14 free fermions in a polyomino of 16 squares

A B C D · ·
E F G H I J
K L M N O P

A to P are unit squares. Spinless fermions fill the lowest 14 levels λₙ of the continuum −∇² in their union, which has hard walls. Bound each level and the total energy. How sharp is Yang's inequality?

Bounds are rounded outwards (lower ones down, upper ones up). Gaps and percentages come from the printed bounds.

With area 16, the Li–Yau bound on the sum is 2π×14²/16 ≥ 76.96. Cutting the region into rectangles, and freeing each side that isn't entirely wall, lowers every level. A rectangle's levels are π² times the sum of (half-waves/length)² along x and y:

piece | size | hard on | levels/π²
ABCDEFGHKLMN | 4×3 | left, bottom, top | (1/8)² + (1/3)² = 73/576; (3/8)² + (1/3)² = 145/576; (1/8)² + (2/3)² = 265/576; (5/8)² + (1/3)² = 289/576; (3/8)² + (2/3)² = 337/576; (5/8)² + (2/3)² = 481/576; (7/8)² + (1/3)² = 505/576; (1/8)² + 1 = 65/64; (3/8)² + 1 = 73/64; (7/8)² + (2/3)² = 697/576; (9/8)² + (1/3)² = 793/576; too high: (5/8)² + 1 = 89/64
IJOP | 2×2 | right, bottom, top | (1/4)² + (1/2)² = 5/16; (3/4)² + (1/2)² = 13/16; (1/4)² + 1 = 17/16; too high: (3/4)² + 1 = 25/16

Hard partitions raise every level:

piece | size | levels/π²
ABCDEFGHKLMN | 4×3 | (1/4)² + (1/3)² = 25/144; (1/2)² + (1/3)² = 13/36; (1/4)² + (2/3)² = 73/144; (3/4)² + (1/3)² = 97/144; (1/2)² + (2/3)² = 25/36; (3/4)² + (2/3)² = 145/144; (1/4)² + 1 = 17/16; 1 + (1/3)² = 10/9; (1/2)² + 1 = 5/4; 1 + (2/3)² = 13/9; (3/4)² + 1 = 25/16; too high: (5/4)² + (1/3)² = 241/144
IJOP | 2×2 | (1/2)² + (1/2)² = 1/2; (1/2)² + 1 = 5/4; 1 + (1/2)² = 5/4; too high: 1 + 1 = 2

Crouzeix–Raviart levels μₙ on triangles of diameter at most h give 1/λₙ ≤ 1/μₙ + (0.1893h)² (Liu). This proves λ₁₆ ≥ 16.4, which lets the Lehmann–Goerisch method turn 15 piecewise polynomial Ritz functions into lower bounds. Level by level, there are four lower bounds and two upper ones:

n | ≥ cut | ≥ enclosing 6×3 box | ≥ Liu | ≥ Lehmann | ≤ Ritz | ≤ partitioned
1 | 1.25 | 1.37 | 1.59 | 1.59513 | 1.59514 | 1.72
2 | 2.48 | 2.19 | 2.85 | 2.86385 | 2.86386 | 3.57
3 | 3.08 | 3.56 | 4.04 | 4.06472 | 4.06473 | 4.94
4 | 4.54 | 4.66 | 4.96 | 4.98567 | 4.98569 | 5.01
5 | 4.95 | 5.48 | 5.97 | 6.01068 | 6.01069 | 6.65
6 | 5.77 | 5.48 | 6.65 | 6.69782 | 6.69784 | 6.86
7 | 8.01 | 6.85 | 8.28 | 8.34601 | 8.34602 | 9.94
8 | 8.24 | 7.95 | 9.52 | 9.62761 | 9.62765 | 10.49
9 | 8.65 | 8.77 | 10.31 | 10.39939 | 10.39945 | 10.97
10 | 10.02 | 10.14 | 10.90 | 11.01288 | 11.01294 | 12.34
11 | 10.48 | 10.96 | 11.35 | 11.45703 | 11.45711 | 12.34
12 | 11.25 | 10.96 | 12.20 | 12.33693 | 12.33703 | 12.34
13 | 11.94 | 11.24 | 13.49 | 13.67872 | 13.67889 | 14.26
14 | 13.58 | 12.33 | 14.37 | 14.56482 | 14.56518 | 15.43

Below, bracketing sums the cut and partitioned columns, and the finer Liu row and the last row sum theirs. The other rows are separate runs. Rows with a polynomial degree use Lehmann–Goerisch and Ritz, on meshes that are plain or graded towards the re-entrant corners. Liu's totals are compared with the last upper bound.

method | size | total ≥ | total ≤ | gap/upper | time
bracketing | 2 and 2 pieces | 104 | 127 | 18% | –
Liu, h = 0.50 | 366 edges | 102.4 | – | 13% | 30 ms
Liu, h = 0.13 | 6072 edges | 116.4 | – | 1.1% | 0.5 s
degree 2 | 111 functions | no bound, as Ritz value 15 is 16.49 | 120.8 | – | 5 ms
degree 3 | 262 functions | 116.5 | 118.0 | 1.3% | 20 ms
degree 3, graded | 364 functions | 116.8 | 117.9 | 0.93% | 20 ms
degree 5, graded | 1336 functions | 117.64126 | 117.64222 | 0.00082% | 60 ms

In the plane, Yang's second inequality limits each level to three times the mean of those before it. For n = 2 to 14, the Ritz values make that at most 4.79, 6.69, 8.53, 10.2, 11.8, 13.2, 14.9, 16.6, 18.2, 19.7, 21.1, 22.4, 23.8. It comes closest at n = 8, where Lehmann's bound is 65% of the limit.